How much frustration a ferromagnet on a six-coordinated hexagonal net survives, J = (−1, −0.5, J₃)

Spins 1/2 sit on an infinite six-coordinated hexagonal net. Its 3D cell has six sites (A1 to A6), and A6(1,1,0) is A6 shifted by (1,1,0) cells. Each cell's 18 bonds form three symmetry classes:
class 1, J₁ = −1: A1–A4, A1–A6(1,1,0), A2–A3, A2–A6(0,1,0), A3–A5(−1,0,1), A4–A5 (making chains)
class 2, J₂ = −0.5: A1–A2, A1–A5(0,1,0), A2–A5(0,1,1), A3–A4(0,0,1), A3–A6, A4–A6 (making chains)
class 3, J₃ > 0: A1–A1(1,1,0), A2–A2(0,1,0), A3–A3(1,1,0), A4–A4(0,1,0), A5–A5(1,0,0), A6–A6(1,0,0) (making chains)
H = Σ J Sᵢ·Sⱼ counts each bond once, with ħ = 1. Bound J₃*, the largest J₃ at which the fully polarized state is a ground state.

Bounds are rounded outwards (lower ones down, upper ones up), and a tiny safety margin can shift even round values. Gaps come from the printed bounds.

Let p₁, p₂, p₃ average the singlet projector Π = 1/4 − S·S by class. A cell's energy exceeds the polarized state's by 6p₁ + 3p₂ − 6J₃p₃. Three spins obey aΠ₁₂ + bΠ₂₃ ≥ Π₁₃/(1/a + 1/b) for a, b > 0, like conductances in series. The path A1–A6(1,1,0)–A4(1,1,0)–A1(1,1,0) spans a class-3 bond. Sharing each ferromagnetic coupling among that path's symmetry copies gives 1/2 to each of its two class-1 bonds and 1/2 to its one class-2 bond. So J₃* ≥ 1/(2 × 2 + 2) = 1/6.

To test magnons of long wavelength, tilt the spins by small angles proportional to u = 0, −2, −3, −1, 0, −3 on A1, A2, A3, A4, A5, A6, growing by 5, 0 and 0 per cell along the axes. A bond's Π is then proportional to (Δu)², and by class Σ(Δu)² is 4 × 1² + 2 × 2² = 12, 4 × 2² = 16 and 4 × 5² = 100. So J₃* ≤ (12 + 0.5 × 16)/100 = 1/5 = 0.2.

A search for compact bound states of two, three or four magnons found none that beats one magnon.

Spread the coefficients of 6p₁ + 3p₂ − 6J₃p₃ over a cluster to make an operator W, perhaps with added terms whose weights cancel over equivalent places. If W ≥ 0, then summing its symmetry copies shows that no state lies below the polarized one, so J₃* ≥ J₃. Here are six of 49 clusters tried with tuned weights, each the best trade-off of bound and simplicity in its size range, except V, picked as a weaker contrast:
I, a square with two of its 16 neighbours: A1, A4, A6, A1(−1,−1,0), A4(−1,−1,0), A6(1,1,0)
II, A1 with four of its six neighbours and two further sites: A1, A4, A6(1,1,0), A2, A5(0,1,0), A4(0,1,0), A6(0,1,0)
III, a pentagon with six of its 18 neighbours: A1, A2, A2(0,−1,0), A6, A4, A1(−1,−1,0), A3, A6(1,1,0), A6(0,1,0), A4(0,1,0), A5(0,1,0)
IV, a square with eight of its 16 neighbours and one further site: A1, A4, A6, A1(−1,−1,0), A5, A2(0,−1,0), A1(0,−1,0), A2, A5(−1,0,0), A3, A3(0,0,−1), A4(0,−1,0), A6(1,0,0)
V, a square with eight of its 16 neighbours and one further site: A1, A4, A6, A1(−1,−1,0), A5, A2(0,−1,0), A1(0,−1,0), A2, A5(−1,0,0), A3, A3(0,0,−1), A4(−1,−1,0), A6(1,1,0)
VI, a pentagon with nine of its 18 neighbours: A1, A2, A2(0,−1,0), A6, A4, A1(−1,−1,0), A3, A6(1,1,0), A6(0,1,0), A1(0,−1,0), A6(1,0,0), A5, A4(0,1,0), A5(0,1,0)
The table has the best J₃ at which a search by Newton's method certified each, to 0.001, with the number of free weights in brackets.
cluster | sites | equal weights | tuned weights | added pair terms | added four-site terms | gap relative to 0.200 | seconds
I | 6 | 0.099 | 0.166 (1) | none free | none free | 17% | 0.3
II | 7 | 0.142 | 0.166 (2) | 0.173 (4) | none free | 14% | 0.2
III | 11 | 0.149 | 0.178 (13) | 0.197 (37) | not run | 1.5% | 4
IV | 13 | 0.146 | 0.186 (8) | 0.198 (21) | not run | 1.0% | 7
V | 13 | 0.122 | 0.168 (7) | 0.198 (21) | not run | 1.0% | 9
VI | 14 | 0.148 | 0.178 (18) | 0.199 (65) | not run | 0.50% | 28

At J₃ = 0.18, number the sites of IV from 1 to 13 and share out these weights evenly:
Π, class 1, total 6: 1 over 1–2, 3–4; 2.4 over 2–5, 3–6; 1 over 7–12, 7–13; 1.6 over 8–10, 9–11
Π, class 2, total 3: 0.4 over 1–8, 4–9; 0.1 over 2–3; 1.5 over 2–11, 3–10; 1 over 5–7, 6–7
Π, class 3, total −1.08: −0.18 over 1–4; −0.3 over 2–12, 3–13; −0.6 over 5–9, 6–8
Interval Cholesky factorization proves W ≥ 0.0022 outside the polarized multiplet, where it vanishes, so J₃* ≥ 0.18. The table's 0.186 comes from a separate certificate at that J₃, with the weights tuned to seven decimals.

The best lower bound is the table's entry for VI with added pair terms, whose certificate isn't printed. So 0.199 ≤ J₃* ≤ 0.200. The two sides are only 0.001 apart.